Five pairs in 10 levels of a Dirac cone, with a separable coupling

A grain has 10 twofold levels at ε₁, …, ε₁₀ = 0, 0.5, 1.1, 1.9, 3, 6, 7.1, 7.9, 8.5, 9. With b_i† creating a pair in level i and n_i = b_i†b_i = 0 or 1, H = Σ 2ε_i n_i − Σ G_ij b_i†b_j, where G_ij = 1.2·ij/100. Bound the lowest energy E of 10 electrons that are all paired (252 states).

Bounds are rounded outwards (lower ones down, upper ones up). Gaps come from the printed numbers.

The best single filling of five levels gives E ≤ 13 − 0.66 = 12.34. Second-order perturbation theory lowers that by 0.6²/11.1 + 0.54²/10.3 + 0.48²/9.332 + 0.42²/7.912 + … (25 terms) ≈ 0.247, to 12.093, which the bounds below show to be over E. ⟨H⟩ is linear in the positive matrix P_ij = ⟨b_i†b_j⟩ of trace 5, and a single pair's energies are ≥ −0.03, 0.91, 2.01, 3.50, …, so E ≥ 5·(−0.03) = −0.15. Yang's cap of 5·6/10 = 3 on P's eigenvalues gives E ≥ 3·(−0.03) + 2·0.91 ≥ 1.73.

Projected BCS gives E ≤ 11.9702 and diagonalization gives E ≤ 11.9669, a gain of 0.3731 on the single filling, and gaps are shares of that. Minimizing ⟨H⟩ under more and more conditions that every state obeys (⪰ 0 marks a Gram matrix) gives lower bounds:
(1) P ⪰ 0, ⟨n_i⟩ ≤ 1 and Σ⟨n_i⟩ = 5 (55 moments, 30 ms): E ≥ 8.8164, gap 844%. This optimum has |P(1,2)| = 1.00, above √((1 − ⟨n₁⟩)(1 − ⟨n₂⟩)) = √((1 − 1.00)(1 − 1.00)), which (2) forbids.
(2) Holes, ⟨b_i b_j†⟩ ⪰ 0 (55 moments, 30 ms): E ≥ 11.9596, gap 2.0%.
(3) Positive density matrices for all 45 sets of two levels (100 moments, 0.1 s): E ≥ 11.9596, no gain to these digits.
(4) ⟨n_i n_j⟩ ⪰ 0 and Σ_j ⟨n_i n_j⟩ = 5⟨n_i⟩ (100 moments, 0.1 s): E ≥ 11.9630, gap 1.0%.
(5) The 20 matrices ⟨m b_i†b_j + (1 − m) b_j b_i†⟩ ⪰ 0, with m = n_k or 1 − n_k and i, j ≠ k (100 moments, 0.1 s): E ≥ 11.9630, no gain to these digits.
(6) Both halves of (5) separately, with Σ_(k≠i,j) ⟨n_k b_i†b_j⟩ = 4 P_ij for i ≠ j (460 moments, 0.4 s): E ≥ 11.9641, gap 0.75%.
At (5), dropping (2) gives 11.9612, (3) gives 11.9596 and (4) gives 11.9596.

Some of the moments at some of these optima (uncertified), beside the trial states':
optimum | (1) | (2) | (4) | projected BCS | diagonalization
⟨n₁⟩ | 1.00 | 1.00 | 1.00 | 1.00 | 1.00
⟨n₂⟩ | 1.00 | 1.00 | 1.00 | 1.00 | 1.00
⟨n₃⟩ | 1.00 | 0.99 | 0.99 | 0.99 | 0.99
⟨n₄⟩ | 1.00 | 0.99 | 0.99 | 0.99 | 0.99
⟨n₅⟩ | 0.80 | 0.96 | 0.96 | 0.97 | 0.96
⟨n₆⟩ | 0.05 | 0.01 | 0.01 | 0.01 | 0.01
⟨n₇⟩ | 0.04 | 0.01 | 0.01 | 0.01 | 0.01
⟨n₈⟩ | 0.04 | 0.01 | 0.01 | 0.01 | 0.01
⟨n₉⟩ | 0.04 | 0.01 | 0.01 | 0.01 | 0.01
⟨n₁₀⟩ | 0.04 | 0.01 | 0.01 | 0.01 | 0.01
P(5,1) | 0.90 | 0.004 | 0.004 | 0.004 | 0.004
P(5,4) | 0.90 | 0.02 | 0.02 | 0.02 | 0.02
P(5,6) | 0.19 | 0.10 | 0.10 | 0.09 | 0.09
P(5,7) | 0.17 | 0.08 | 0.09 | 0.08 | 0.08
P(5,10) | 0.18 | 0.08 | 0.08 | 0.08 | 0.08
P's top eigenvalue | 5.00 | 1.07 | 1.07 | 1.07 | 1.07

In all, E is 11.9641 to 11.9669, with the lower bound from step (6), whose own certificate isn't printed. Other sectors are bounded by separate runs of step (6) and of the trial states. A single electron added to level 6 blocks it and brings ε = 6, for an energy of 18.0549 to 18.0564, while 5 pairs have 11.9641 to 11.9669 and 6 have 22.6834 to 22.7005. The first minus the mean of the other two, an odd–even difference, is 0.7212 to 0.7327, so an unpaired electron in this level costs energy.